# Second-order perturbation theory made rigorous with dressed annihilators: one C=C bond of the molecule COC(N)=C=O

The molecule C₃H₅NO₂ (SMILES COC(N)=C=O, with its heavy atoms numbered from the left). Bond lengths in Å: C3–C5 1.31. We keep 4 electrons in 4 localized RHF/6-31G* orbitals, and freeze the other 42. Filled in the mean field: 1 = σ(C3–C5), 2 = π(C3–C5). Empty: 3 = π*(C3–C5), 4 = σ*(C3–C5).

H = Σ h_pq E_pq + ½ Σ (pq|rs) (E_pq E_rs − δ_qr E_ps), where E_pq = a†_p↑ a_q↑ + a†_p↓ a_q↓. It is defined by these rounded integrals, in units of 5 millihartree, with h_pq = h_qp and (pq|rs) = (qp|rs) = (rs|pq). Any others are zero.
h11 = −557, h22 = −392, h33 = −297, h44 = −268, h14 = −2
(11|11) = 154, (11|22) = 110, (11|33) = 102, (11|44) = 141, (22|22) = 98, (22|33) = 93, (22|44) = 108, (33|33) = 97, (33|44) = 104, (44|44) = 141
(12|12) = 16, (13|13) = 5, (14|14) = 28, (23|23) = 25, (24|24) = 7, (34|34) = 8
(11|14) = −3, (11|23) = −3, (22|14) = 3, (22|23) = 4, (33|14) = −3, (33|23) = −4, (44|14) = 3, (44|23) = 3
(12|13) = −2, (12|24) = 1, (12|34) = 10, (13|24) = 6, (13|34) = −2, (14|23) = 20

Proved bounds are rounded outwards, and the gaps between them come from the printed numbers. Means, estimates and other approximate numbers below are rounded one at a time, so a list of them can miss its exact total in the last digit, and one that shows as zero may just be small.

The aim is to bound the lowest energy E of 4 electrons from below. The plan, which follows Hastings, is to square operators that annihilate the ground state to first order in the repulsion. Write E12 for E_pq with p = 1 and q = 2, n1 = E11, T12 = E12 + E21, a1 = a_1↑ and |A|² = A†A.

## Normal order about the mean field

The mean-field determinant Φ = |2200⟩ has the energy −1238, which is worked out below. Let i and j run over its filled orbitals and a and b over its empty ones, and count holes and excited electrons by x1 = 2 − n1, x2 = 2 − n2, x3 = n3 and x4 = n4. Then
H = −1238 + F + V + V† + W,
where V = ½ Σ (ia|jb) E_ai E_bj excites two electrons:
V = 2.5 E31² + 6 E31E42 + 14 E41² + 20 E41E32 + 12.5 E32² + 3.5 E42²
W is the rest of the repulsion, written with operators X_pq (p ≤ q) that give zero on Φ: the de-excitations E_ia, the T_ij and T_ab, and δn_p, which is n_p less its value in Φ. It is Σ (pq|rs) X_pq† X_rs, with a factor ½ on each term in which neither X is a de-excitation. That leaves a one-electron operator F. It is the Fock operator, measured from Φ,
199 x1 + 90 x2 + 63 x3 + 195 x4
less the self-repulsion that W gives to a single hole or excited electron, which is ½ Σ_k (ik|kj) or ½ Σ_c (ac|cb), summed over the orbitals on its own side:
F = 114 x1 + 33 x2 + 10.5 x3 + 120.5 x4

## A trial state

H is small enough to diagonalize numerically, so we use the ground state and its energy to choose a short trial state, allowing up to seven configurations and 26 determinants in all. For an upper bound, mix these configurations, where |2200⟩ means a†_1↑ a†_1↓ a†_2↑ a†_2↓ acting on the vacuum, and so on:
φ1 = |2200⟩
φ2 = |2020⟩
φ3 = |↑↑↓↓⟩ − 2|↑↓↑↓⟩ + |↑↓↓↑⟩ + |↓↑↑↓⟩ − 2|↓↑↓↑⟩ + |↓↓↑↑⟩
φ4 = |0202⟩
φ5 = |2002⟩
φ6 = |0022⟩
The determinant |2200⟩ has the energy −2·557 − 2·392 + 154 + 98 + 4·110 − 2·16 = −1238. By the Slater–Condon rules, the lower triangle of ⟨φi|H + 1238|φj⟩ is
φ1: 0
φ2: 25, 179
φ3: 120, 60, 4902
φ4: 28, 0, 60, 575
φ5: 7, 8, −60, 16, 391
φ6: 0, 28, 120, 25, 5, 746
Take ψ = 500 φ1 − 64 φ2 − 11 φ3 − 23 φ4 − 8 φ5 + 5 φ6. Then ⟨ψ|H + 1238|ψ⟩ = −1864735 and ⟨ψ|ψ⟩ = 256166, so E ≤ −1238 − 1864735/256166 ≤ −1245.27.

For comparison, second-order perturbation theory lowers the energy by Σ (ia|jb)(2 (ia|jb) − (ib|ja))/(ε_a + ε_b − ε_i − ε_j). With the diagonal of the Fock matrix as ε, and one term for each set of orbitals, that is 25/524 + 1264/547 + 784/788 + 625/306 + 49/570 ≈ 5.48. It is an estimate, and not a bound in either direction.

## Dropping the rest of the repulsion

W gives zero on Φ, so dropping it costs nothing at first order. But it has to be nonnegative, and the factor ½, or the rounding of the integrals, can spoil that. Here |E13|² has the coefficient 5, |E24|² has 7 and each of their cross terms 6, whose square is more than the product. Add a little of some |X|², and pay for that out of F, using |E_ia|² ≤ x_i + x_a, δn_p² ≤ 2 x_p, and T_pq² ≤ 2 x_p + 2 x_q for two filled or two empty orbitals. Where W has some to spare, it can give to F instead, because an integer q has q² ≥ ±q. We tune these amounts numerically for the best bound, together with the weights of the squares in the next section.

Since the δn add up to zero, δn4 can be eliminated, and an exact Cholesky factorization of the coefficients then shows that
W + 3 δn1² + 1.3|E13|² ≥ 0.
The terms after W are at most 7.3 x1 + 1.3 x3, which comes out of F.

## Dressing the annihilators

To first order the ground state is (1 − ½ Σ t_iajb E_ai E_bj) Φ, for some amplitudes t. To that order it is annihilated by a_a + θ_a and by a_i† + θ_i, where
θ_a = Σ t_iajb a_i E_bj (summed over i, j, b) and θ_i = −Σ t_iajb a_a† E_bj (summed over a, j, b).
Square each of these with a weight w_p, and add its partner w_p |θ_p†|², and the same for spin down. The squares contain w_p x_p, which comes out of F. Their cross terms add up to exactly V + V† if
t_iajb = (ia|jb)/(w_i + w_a + w_j + w_b).
What remains is the anticommutator w_p (θ†θ + θθ†), in which the partner has cancelled the terms with six fermion operators. To bound it, expand θ = Σ c_m m, where each m is a different product of three operators that create holes or excited electrons. Each m†m + mm† is at most 1. If m and m′ have no factor in common, m† anticommutes with m′. If they share one or two factors, their cross terms are at most ½ |c c′| or |c c′| times the number of holes and excited electrons in the spin orbitals that they don't share.

The constants add up to the second-order formula with w_a in place of ε_a and −w_i in place of ε_i, so the weights should be as large as F allows. Its coefficients of x, after paying for W, are (106.7, 33, 9.2, 120.5). There are as many holes as excited electrons, so a chemical potential can move any amount from one side to the other. Only the sums w_i + w_a matter, and the tightest limit is about w2 + w3 ≤ 42.2. It can be worth exceeding a limit, but then the leftover one-electron operator goes negative, and that is paid for below. To avoid that, some must also be kept back for the cross terms, and a term b T_pq between two filled or two empty orbitals needs the amounts kept back from them to have a product of about b² or more. We alternate between tuning and adjusting what is kept back for the cross terms, and stop after three adjustments. Tuning the weights numerically, together with the changes to W, gives
w1 = 91, w2 = 16, w3 = 16, w4 = 129
The second-order formula then gives 25/214 + 1264/252 + 784/440 + 625/64 + 49/290 ≈ 16.85.
With Σ for the sum over the two spins, and rounding up,
θ1 = −(5/214) a3†E31 − (6/252) a3†E42 − (28/440) a4†E41 − (20/252) a4†E32
91 Σ (θ1†θ1 + θ1θ1†) ≤ 2.65 + 0.63 x1 + 1.15 x2 + 1.34 x3 + 1.06 x4
θ2 = −(20/252) a3†E41 − (25/64) a3†E32 − (6/252) a4†E31 − (7/290) a4†E42
16 Σ (θ2†θ2 + θ2θ2†) ≤ 5.22 + 0.62 x1 + 0.53 x2 + 0.73 x3 + 0.78 x4
θ3 = (5/214) a1E31 + (6/252) a1E42 + (20/252) a2E41 + (25/64) a2E32
16 Σ (θ3†θ3 + θ3θ3†) ≤ 5.22 + 0.78 x1 + 0.73 x2 + 0.53 x3 + 0.62 x4
θ4 = (28/440) a1E41 + (20/252) a1E32 + (6/252) a2E31 + (7/290) a2E42
129 Σ (θ4†θ4 + θ4θ4†) ≤ 3.77 + 1.52 x1 + 1.91 x2 + 1.64 x3 + 0.9 x4

Subtracting all this leaves the one-electron operator
12.15 x1 + 12.68 x2 − 11.04 x3 − 11.86 x4
It is zero in Φ. Filling the lowest eigenvectors of its matrix, with their eigenvalues bounded in exact arithmetic, shows that it is never below 0. Hence
E ≥ −1238 − 2.65 − 5.22 − 5.22 − 3.77 = −1254.86

The lower bound is at most 9.59 below the upper bound. Evaluating each nonnegative part in ψ shows where that slack lies.

| part | slack |
| --- | --- |
| the squares of the dressed operators | 5.76 |
| their partners | 0.22 |
| the bounds on the anticommutators | 0.48 |
| the dropped W, and the bounds on the terms added to it | 3.05 |
| the leftover one-electron operator | 0.07 |
| rounding of the total and of the rows above | 0.01 |

We also tried keeping part of |E23|² back from W and dressing it too, but that raised the bound by only about 0.88, so we stay with the simpler proof. For such a try we roughly estimate each de-excitation's gain, and take up to four, in the order of their orbitals, from those whose estimates are over 8% of the largest.

## Result

So −1254.86 ≤ E ≤ −1245.27 is proved for this Hamiltonian. The window is 9.59 wide (about 48 millihartree), against the 7.27 by which the upper bound lies below the mean-field determinant. Diagonalizing in floating point gives E ≈ −1245.37, which isn't part of the proof.

# The same method for one Si–H σ bond and one Si–N σ bond of the molecule N[SiH2]F with the three bonds at N each 8° out of plane

The molecule FH₄NSi (SMILES N[SiH2]F), with the three bonds at N each 8° out of plane. Bond lengths in Å: N–Si 1.71; Si–H7 1.45. We keep 4 electrons in 4 localized RHF/cc-pVDZ orbitals, and freeze the other 30. Filled in the mean field: 1 = σ(N–Si), 2 = σ(Si–H7). Empty: 3 = σ*(N–Si), 4 = σ*(Si–H7).

H = Σ h_pq E_pq + ½ Σ (pq|rs) (E_pq E_rs − δ_qr E_ps), where E_pq = a†_p↑ a_q↑ + a†_p↓ a_q↓. It is defined by these rounded integrals, in units of 10 millihartree, with h_pq = h_qp and (pq|rs) = (qp|rs) = (rs|pq). Any others are zero.
h11 = −206, h22 = −172, h33 = −104, h44 = −103, h12 = −8, h13 = −6, h14 = −2, h23 = 6, h24 = −1, h34 = 8
(11|11) = 73, (11|22) = 27, (11|33) = 50, (11|44) = 32, (22|22) = 60, (22|33) = 30, (22|44) = 50, (33|33) = 42, (33|44) = 33, (44|44) = 46
(13|13) = 10, (14|14) = 1, (23|23) = 2, (24|24) = 11, (34|34) = 3
(11|12) = 1, (11|13) = 12, (11|14) = −3, (11|23) = −3, (11|24) = 4, (11|34) = −6, (22|13) = −3, (22|14) = 3, (22|24) = −8, (22|34) = −1, (33|12) = 1, (33|13) = 4, (33|14) = −1, (33|23) = −1, (33|24) = 4, (33|34) = −2, (44|13) = −2, (44|14) = 2, (44|23) = −1, (44|24) = −5, (44|34) = −1
(12|13) = −1, (12|23) = −1, (12|24) = 1, (12|34) = −1, (13|14) = −2, (13|24) = −1, (13|34) = −2, (23|34) = 2, (24|34) = −1

The aim is to bound the lowest energy E of 4 electrons from below.

## Normal order about the mean field

The mean-field determinant Φ = |2200⟩ has the energy −515, which is worked out below. Let i and j run over its filled orbitals and a and b over its empty ones, and count holes and excited electrons by x1 = 2 − n1, x2 = 2 − n2, x3 = n3 and x4 = n4. Then
H = −515 + F + V + V† + W,
where V = ½ Σ (ia|jb) E_ai E_bj excites two electrons:
V = 5 E31² − 2 E31E41 − E31E42 + 0.5 E41² + E32² + 5.5 E42²
W is the rest of the repulsion, written with operators X_pq (p ≤ q) that give zero on Φ: the de-excitations E_ia, the T_ij and T_ab, and δn_p, which is n_p less its value in Φ. That leaves a one-electron operator F. It is the Fock operator, measured from Φ,
79 x1 + 58 x2 + 44 x3 + 49 x4 − 7 T12 + T13 + T23 − T24 − 4 T34
less the self-repulsion that W gives to a single hole or excited electron, which is ½ Σ_k (ik|kj) or ½ Σ_c (ac|cb), summed over the orbitals on its own side:
F = 42.5 x1 + 28 x2 + 21.5 x3 + 24.5 x4 − 6.5 T12 + T13 + T23 − T24 − 2.5 T34

## A trial state

H is small enough to diagonalize numerically, so we use the ground state and its energy to choose a short trial state, allowing up to seven configurations and 26 determinants in all. For an upper bound, mix these configurations, where |02↑↓⟩ means a†_2↑ a†_2↓ a†_3↑ a†_4↓ acting on the vacuum, and so on:
φ1 = |2200⟩
φ2 = |2002⟩
φ3 = |0220⟩
φ4 = |02↑↓⟩ − |02↓↑⟩
φ5 = |↑2↓0⟩ − |↓2↑0⟩
φ6 = |2↑0↓⟩ − |2↓0↑⟩
φ7 = |2↑↓0⟩ − |2↓↑0⟩
The determinant |2200⟩ has the energy −2·206 − 2·172 + 73 + 60 + 4·27 = −515. By the Slater–Condon rules, the lower triangle of ⟨φi|H + 515|φj⟩ is
φ1: 0
φ2: 11, 142
φ3: 10, 0, 181
φ4: −4, 0, 8, 414
φ5: 2, 0, −14, 0, 186
φ6: −2, 4, 0, 2, −2, 158
φ7: 2, −2, 2, 0, 12, −6, 152
Take ψ = 100 φ1 − 8 φ2 − 6 φ3 + φ4 − φ5 + φ6 − φ7. Then ⟨ψ|H + 515|ψ⟩ = −15378 and ⟨ψ|ψ⟩ = 10108, so E ≤ −515 − 15378/10108 ≤ −516.52.

For comparison, second-order perturbation theory lowers the energy by Σ (ia|jb)(2 (ia|jb) − (ib|ja))/(ε_a + ε_b − ε_i − ε_j). With the diagonal of the Fock matrix as ε, and one term for each set of orbitals, that is 100/246 + 8/251 + 4/230 + 1/256 + 4/204 + 121/214 ≈ 1.04.

## Dropping the rest of the repulsion

W gives zero on Φ, so dropping it costs nothing at first order. But it has to be nonnegative, and the factor ½, or the rounding of the integrals, can spoil that. Here T12² has the coefficient 0, |E23|² has 2 and each of their cross terms −1, whose square is more than the product. Add a little of some |X|², and pay for that out of F, using |E_ia|² ≤ x_i + x_a, δn_p² ≤ 2 x_p, and T_pq² ≤ 2 x_p + 2 x_q for two filled or two empty orbitals. Where W has some to spare, it can give to F instead, because an integer q has q² ≥ ±q.

Since the δn add up to zero, δn4 can be eliminated, and an exact Cholesky factorization of the coefficients then shows that
W + 0.6 δn3² + 0.1 δn4² + 0.6 T12² + 5.7|E13|² + 2.4|E14|² + 2.6|E23|² + 2.1|E24|² + 0.8 T34² − 2.3 δn1² − 0.4 δn2² ≥ 0.
The terms after W are at most 7 x1 + 5.5 x2 + 11.1 x3 + 6.3 x4, which comes out of F.

## Dressing the annihilators

The constants add up to the second-order formula with w_a in place of ε_a and −w_i in place of ε_i, so the weights should be as large as F allows. Its coefficients of x, after paying for W, are (35.5, 22.5, 10.4, 18.2). Only the sums w_i + w_a matter, and the tightest limit is about w2 + w3 ≤ 32.9. It can be worth exceeding a limit, but then the leftover one-electron operator goes negative, and that is paid for below. Tuning the weights numerically, together with the changes to W, gives
w1 = 19, w2 = 13, w3 = 13, w4 = 16
The second-order formula then gives 100/64 + 8/67 + 4/61 + 1/70 + 4/52 + 121/58 ≈ 3.92.
With Σ for the sum over the two spins, and rounding up,
θ1 = −(10/64) a3†E31 + (2/67) a3†E41 + (1/61) a3†E42 + (2/67) a4†E31 − (1/70) a4†E41
19 Σ (θ1†θ1 + θ1θ1†) ≤ 1.03 + 0.08 x1 + 0.08 x2 + 0.32 x3 + 0.33 x4
θ2 = −(2/52) a3†E32 + (1/61) a4†E31 − (11/58) a4†E42
13 Σ (θ2†θ2 + θ2θ2†) ≤ 0.99 + 0.06 x1 + 0.05 x2 + 0.15 x3 + 0.15 x4
θ3 = (10/64) a1E31 − (2/67) a1E41 − (1/61) a1E42 + (2/52) a2E32
13 Σ (θ3†θ3 + θ3θ3†) ≤ 0.72 + 0.13 x1 + 0.14 x2 + 0.11 x3 + 0.12 x4
θ4 = −(2/67) a1E31 + (1/70) a1E41 − (1/61) a2E31 + (11/58) a2E42
16 Σ (θ4†θ4 + θ4θ4†) ≤ 1.21 + 0.12 x1 + 0.11 x2 + 0.08 x3 + 0.07 x4

Subtracting all this leaves the one-electron operator
16.11 x1 + 9.12 x2 − 3.26 x3 + 1.53 x4 − 6.5 T12 + T13 + T23 − T24 − 2.5 T34
It is zero in Φ. Filling the lowest eigenvectors of its matrix, with their eigenvalues bounded in exact arithmetic, shows that it is never below −0.45. Hence
E ≥ −515 − 1.03 − 0.99 − 0.72 − 1.21 − 0.45 = −519.4

The lower bound is at most 2.88 below the upper bound.

| part | slack |
| --- | --- |
| the squares of the dressed operators | 1.52 |
| their partners | 0.02 |
| the bounds on the anticommutators | 0.05 |
| the dropped W, and the bounds on the terms added to it | 0.70 |
| the leftover one-electron operator | 0.58 |
| rounding of the total and of the rows above | 0.01 |

We also tried keeping parts of |E13|² and |E24|² back from W and dressing them too, but tuning showed that little or nothing is worth keeping, so we stay with the simpler proof.

## Result

So −519.40 ≤ E ≤ −516.52 is proved for this Hamiltonian. The window is 2.88 wide (about 29 millihartree), against the 1.52 by which the upper bound lies below the mean-field determinant. Diagonalizing in floating point gives E ≈ −516.58, which isn't part of the proof.

# The same method for 6 electrons in 6 orbitals of ZnF⁻ with its Zn–F bond stretched to 2.10 Å

ZnF⁻, with its Zn–F bond stretched from 1.80 to 2.10 Å. It lies along z. We keep 6 electrons in 6 localized RHF/def2-SVP orbitals, and freeze the other 34. Filled in the mean field: 1 = dyz(Zn), 2 = dxz(Zn), 3 = s(Zn). Empty: 4 = px(Zn), 5 = py(Zn), 6 = pz(Zn).

H = Σ h_pq E_pq + ½ Σ (pq|rs) (E_pq E_rs − δ_qr E_ps), where E_pq = a†_p↑ a_q↑ + a†_p↓ a_q↓. It is defined by these rounded integrals, in units of 5 millihartree, with h_pq = h_qp and (pq|rs) = (qp|rs) = (rs|pq). Any others are zero.
h11 = −897, h22 = −897, h33 = −370, h44 = −353, h55 = −353, h66 = −312, h15 = −3, h24 = −3, h36 = 2
(11|11) = 228, (11|22) = 210, (11|33) = 75, (11|44) = 81, (11|55) = 84, (11|66) = 82, (22|22) = 228, (22|33) = 75, (22|44) = 84, (22|55) = 81, (22|66) = 82, (33|33) = 59, (33|44) = 61, (33|55) = 61, (33|66) = 57, (44|44) = 72, (44|55) = 63, (44|66) = 62, (55|55) = 72, (55|66) = 62, (66|66) = 72
(12|12) = 9, (13|13) = 1, (15|15) = 2, (16|16) = 2, (23|23) = 1, (24|24) = 2, (26|26) = 2, (34|34) = 13, (35|35) = 13, (36|36) = 10, (45|45) = 4, (46|46) = 5, (56|56) = 5
(11|15) = 1, (11|24) = 1, (11|36) = 1, (22|15) = 1, (22|24) = 1, (22|36) = 1, (33|15) = −1, (33|24) = −1, (33|36) = −5, (44|36) = 1, (55|36) = 1, (66|15) = 2, (66|24) = 2, (66|36) = 3
(12|45) = 1, (13|35) = −1, (13|56) = 1, (15|24) = 1, (15|36) = 2, (16|35) = 3, (16|56) = 1, (23|34) = −1, (23|46) = 1, (24|36) = 2, (26|34) = 3, (26|46) = 1, (34|46) = 2, (35|56) = 2

The aim is to bound the lowest energy E of 6 electrons from below.

## Normal order about the mean field

The mean-field determinant Φ = |222000⟩ has the energy −2395, which is worked out below. Let i and j run over its filled orbitals and a and b over its empty ones, and count holes and excited electrons by x1 = 2 − n1, x2 = 2 − n2, x3 = 2 − n3, x4 = n4, x5 = n5 and x6 = n6. Then
H = −2395 + F + V + V† + W,
where V = ½ Σ (ia|jb) E_ai E_bj excites two electrons:
V = E51² + E51E42 + 2 E51E63 + E61² + 3 E61E53 + E42² + 2 E42E63 + E62² + 3 E62E43 + 6.5 E43² + 6.5 E53² + 5 E63²
W is the rest of the repulsion, written with operators X_pq (p ≤ q) that give zero on Φ: the de-excitations E_ia, the T_ij and T_ab, and δn_p, which is n_p less its value in Φ. That leaves a one-electron operator F. It is the Fock operator, measured from Φ,
109 x1 + 109 x2 + 13 x3 + 84 x4 + 84 x5 + 116 x6 − T15 − T24 + T36
less the self-repulsion that W gives to a single hole or excited electron, which is ½ Σ_k (ik|kj) or ½ Σ_c (ac|cb), summed over the orbitals on its own side:
F = −10 x1 − 10 x2 − 17.5 x3 + 43.5 x4 + 43.5 x5 + 75 x6 − T15 − T24 + T36

## A trial state

H is small enough to diagonalize numerically, so we use the ground state and its energy to choose a short trial state, allowing up to seven configurations and 26 determinants in all. For an upper bound, mix these configurations, where |↑2↓0↑↓⟩ means a†_1↑ a†_2↑ a†_2↓ a†_3↓ a†_5↑ a†_6↓ acting on the vacuum, and so on:
φ1 = |222000⟩
φ2 = |220200⟩ + |220020⟩
φ3 = |220002⟩
φ4 = |2↑↓↑0↓⟩ − |2↑↓↓0↑⟩ − |2↓↑↑0↓⟩ + |2↓↑↓0↑⟩ + |↑2↓0↑↓⟩ − |↑2↓0↓↑⟩ − |↓2↑0↑↓⟩ + |↓2↑0↓↑⟩
φ5 = |2↑2↓00⟩ − |2↓2↑00⟩ + |↑220↓0⟩ − |↓220↑0⟩
The determinant |222000⟩ has the energy −2·897 − 2·897 − 2·370 + 228 + 228 + 59 + 4·210 + 4·75 + 4·75 − 2·9 − 2·1 − 2·1 = −2395. By the Slater–Condon rules, the lower triangle of ⟨φi|H + 2395|φj⟩ is
φ1: 0
φ2: 26, 222
φ3: 10, 10, 181
φ4: −20, −4, 0, 1552
φ5: −4, 4, 0, −12, 456
Take ψ = 100 φ1 − 11 φ2 − 5 φ3 + φ4 + φ5. Then ⟨ψ|H + 2395|ψ⟩ = −37529 and ⟨ψ|ψ⟩ = 10279, so E ≤ −2395 − 37529/10279 ≤ −2398.65.

For comparison, second-order perturbation theory lowers the energy by Σ (ia|jb)(2 (ia|jb) − (ib|ja))/(ε_a + ε_b − ε_i − ε_j). With the diagonal of the Fock matrix as ε, and one term for each set of orbitals, that is 4/386 + 4/386 + 28/322 + 4/450 + 4/386 + 28/322 + 4/450 + 169/194 + 169/194 + 100/258 ≈ 2.35.

## Dropping the rest of the repulsion

W gives zero on Φ, so dropping it costs nothing at first order. But it has to be nonnegative, and the factor ½, or the rounding of the integrals, can spoil that. Add a little of some |X|², and pay for that out of F, using |E_ia|² ≤ x_i + x_a, δn_p² ≤ 2 x_p, and T_pq² ≤ 2 x_p + 2 x_q for two filled or two empty orbitals. Where W has some to spare, it can give to F instead, because an integer q has q² ≥ ±q.

Since the δn add up to zero, δn6 can be eliminated, and an exact Cholesky factorization of the coefficients then shows that
W + 3.2 δn3² − 7.1 δn1² − 7.1 δn2² − 3.2 δn4² − 3.2 δn5² − 3.3 δn6² ≥ 0.
The terms after W are at most −7.1 x1 − 7.1 x2 + 6.4 x3 − 3.2 x4 − 3.2 x5 − 3.3 x6, which comes out of F.

## Dressing the annihilators

The constants add up to the second-order formula with w_a in place of ε_a and −w_i in place of ε_i, so the weights should be as large as F allows. Its coefficients of x, after paying for W, are (−2.9, −2.9, −23.9, 46.7, 46.7, 78.3). Only the sums w_i + w_a matter, and the tightest limit is about w3 + w4 ≤ 22.8. It can be worth exceeding a limit, but then the leftover one-electron operator goes negative, and that is paid for below. Tuning the weights numerically, together with the changes to W, gives
w1 = 17, w2 = 17, w3 = 9.4, w4 = 9.4, w5 = 9.4, w6 = 34
The second-order formula then gives 4/52.8 + 4/52.8 + 28/69.8 + 4/102 + 4/52.8 + 28/69.8 + 4/102 + 169/37.6 + 169/37.6 + 100/86.8 ≈ 11.25.
With Σ for the sum over the two spins, and rounding up,
θ1 = −(2/52.8) a5†E51 − (1/52.8) a5†E42 − (2/69.8) a5†E63 − (2/102) a6†E61 − (3/69.8) a6†E53
17 Σ (θ1†θ1 + θ1θ1†) ≤ 0.19 + 0.06 x1 + 0.04 x2 + 0.08 x3 + 0.04 x4 + 0.1 x5 + 0.1 x6
θ2 = −(1/52.8) a4†E51 − (2/52.8) a4†E42 − (2/69.8) a4†E63 − (2/102) a6†E62 − (3/69.8) a6†E43
17 Σ (θ2†θ2 + θ2θ2†) ≤ 0.19 + 0.04 x1 + 0.06 x2 + 0.08 x3 + 0.1 x4 + 0.04 x5 + 0.1 x6
θ3 = −(3/69.8) a4†E62 − (13/37.6) a4†E43 − (3/69.8) a5†E61 − (13/37.6) a5†E53 − (2/69.8) a6†E51 − (2/69.8) a6†E42 − (10/86.8) a6†E63
9.4 Σ (θ3†θ3 + θ3θ3†) ≤ 4.86 + 0.22 x1 + 0.22 x2 + 0.38 x3 + 1.72 x4 + 1.72 x5 + 1.16 x6
θ4 = (1/52.8) a2E51 + (2/52.8) a2E42 + (2/69.8) a2E63 + (3/69.8) a3E62 + (13/37.6) a3E43
9.4 Σ (θ4†θ4 + θ4θ4†) ≤ 2.35 + 0.02 x1 + 0.31 x2 + 0.31 x3 + 0.17 x4 + 0.02 x5 + 0.18 x6
θ5 = (2/52.8) a1E51 + (1/52.8) a1E42 + (2/69.8) a1E63 + (3/69.8) a3E61 + (13/37.6) a3E53
9.4 Σ (θ5†θ5 + θ5θ5†) ≤ 2.35 + 0.31 x1 + 0.02 x2 + 0.31 x3 + 0.02 x4 + 0.17 x5 + 0.18 x6
θ6 = (2/102) a1E61 + (3/69.8) a1E53 + (2/102) a2E62 + (3/69.8) a2E43 + (2/69.8) a3E51 + (2/69.8) a3E42 + (10/86.8) a3E63
34 Σ (θ6†θ6 + θ6θ6†) ≤ 1.35 + 0.41 x1 + 0.41 x2 + 0.68 x3 + 0.3 x4 + 0.3 x5 + 0.4 x6

Subtracting all this leaves the one-electron operator
−20.96 x1 − 20.96 x2 − 35.14 x3 + 34.95 x4 + 34.95 x5 + 42.18 x6 − T15 − T24 + T36
It is zero in Φ. Filling the lowest eigenvectors of its matrix, with their eigenvalues bounded in exact arithmetic, shows that it is never below −0.57. Hence
E ≥ −2395 − 0.19 − 0.19 − 4.86 − 2.35 − 2.35 − 1.35 − 0.57 = −2406.86

The lower bound is at most 8.21 below the upper bound.

| part | slack |
| --- | --- |
| the squares of the dressed operators | 5.19 |
| their partners | 0.19 |
| the bounds on the anticommutators | 0.37 |
| the dropped W, and the bounds on the terms added to it | 1.92 |
| the leftover one-electron operator | 0.54 |

## Dressing the de-excitations too

The squares would vanish on the ground state, to first order, if their amplitudes were right. But moving the pair from 3 to 4 has t ≈ 0.35, against 0.11 in ψ, because its denominator is too small. The dropped W contains (ia|ia) |E_ia|², which repels the state in which both electrons have moved from i to a. So keep a part k |E_ia|² back from W, and dress it as well. Between the occupations (2, 0) and (0, 2) of i and a, |E_ia|² + t (E_ai² + E_ia²) + 2t² is at least the square 2 (t, 1)ᵀ(t, 1), and elsewhere it is nonnegative. That adds 2k to the denominator D = 2 w_i + 2 w_a of this one amplitude. If all of K = (ia|ia) could be kept, the gain would be K²/D − K²/(D + 2K).

| i → a | K | D | estimated gain |
| --- | --- | --- | --- |
| 1 → 5 | 2 | 52.8 | 0.01 |
| 1 → 6 | 2 | 102 | 0.00 |
| 2 → 4 | 2 | 52.8 | 0.01 |
| 2 → 6 | 2 | 102 | 0.00 |
| 3 → 4 | 13 | 37.6 | 1.84 |
| 3 → 5 | 13 | 37.6 | 1.84 |
| 3 → 6 | 10 | 86.8 | 0.22 |

But the more is kept, the more it costs to keep the rest of W nonnegative. In this step we consider only the de-excitations whose estimated gains are over 8% of the largest, and at most the first four of those. Try it for 3 → 4, 3 → 5 and 3 → 6. Tuning everything again keeps little or nothing for 3 → 6, so leave that one out and tune once more. That gives k = 6.8 for 3 → 4 and k = 6.8 for 3 → 5.

Since the δn add up to zero, δn6 can be eliminated, and an exact Cholesky factorization of the coefficients then shows that
W − 6.8|E34|² − 6.8|E35|² + 3.2 δn3² + 0.2 T13² + 1.1|E16|² + 0.2 T23² + 1.1|E26|² − 7.1 δn1² − 7.1 δn2² − 3.2 δn4² − 3.2 δn5² − 3.3 δn6² ≥ 0.
Apart from those kept back, the terms after W are at most −5.6 x1 − 5.6 x2 + 7.2 x3 − 3.2 x4 − 3.2 x5 − 1.1 x6, which comes out of F.

The weights from the same tuning are
w1 = 17, w2 = 17, w3 = 9.4, w4 = 9.4, w5 = 9.4, w6 = 32
for which the second-order formula gives 4/52.8 + 4/52.8 + 28/67.8 + 4/98 + 4/52.8 + 28/67.8 + 4/98 + 169/51.2 + 169/51.2 + 100/82.8 ≈ 8.94.
With the new denominators in the θ,
17 Σ (θ1†θ1 + θ1θ1†) ≤ 0.2 + 0.06 x1 + 0.04 x2 + 0.08 x3 + 0.04 x4 + 0.11 x5 + 0.11 x6
17 Σ (θ2†θ2 + θ2θ2†) ≤ 0.2 + 0.04 x1 + 0.06 x2 + 0.08 x3 + 0.11 x4 + 0.04 x5 + 0.11 x6
9.4 Σ (θ3†θ3 + θ3θ3†) ≤ 2.82 + 0.19 x1 + 0.19 x2 + 0.32 x3 + 1.09 x4 + 1.09 x5 + 0.93 x6
9.4 Σ (θ4†θ4 + θ4θ4†) ≤ 1.31 + 0.02 x1 + 0.24 x2 + 0.24 x3 + 0.13 x4 + 0.02 x5 + 0.14 x6
9.4 Σ (θ5†θ5 + θ5θ5†) ≤ 1.31 + 0.24 x1 + 0.02 x2 + 0.24 x3 + 0.02 x4 + 0.13 x5 + 0.14 x6
32 Σ (θ6†θ6 + θ6θ6†) ≤ 1.38 + 0.42 x1 + 0.42 x2 + 0.69 x3 + 0.3 x4 + 0.3 x5 + 0.4 x6
6.8 (|E34|² + (13/51.2)(E43² + E34²)) ≥ −0.88
6.8 (|E35|² + (13/51.2)(E53² + E35²)) ≥ −0.88

Subtracting all this leaves the one-electron operator
−22.37 x1 − 22.37 x2 − 35.75 x3 + 35.61 x4 + 35.61 x5 + 42.27 x6 − T15 − T24 + T36
It is zero in Φ. Filling the lowest eigenvectors of its matrix, with their eigenvalues bounded in exact arithmetic, shows that it is never below −0.61. Hence
E ≥ −2395 − 0.2 − 0.2 − 2.82 − 1.31 − 1.31 − 1.38 − 0.88 − 0.88 − 0.61 = −2404.59

The lower bound is at most 5.94 below the upper bound.

| part | slack |
| --- | --- |
| the squares of the dressed operators | 2.71 |
| their partners | 0.11 |
| the bounds on the anticommutators | 0.29 |
| the dressed E34 | 0.30 |
| the dressed E35 | 0.30 |
| the dropped W, and the bounds on the terms added to it | 1.66 |
| the leftover one-electron operator | 0.58 |
| rounding of the total and of the rows above | −0.01 |

## Result

So −2404.59 ≤ E ≤ −2398.65 is proved for this Hamiltonian. The window is 5.94 wide (about 30 millihartree), against the 3.65 by which the upper bound lies below the mean-field determinant. Diagonalizing in floating point gives E ≈ −2398.72, which isn't part of the proof.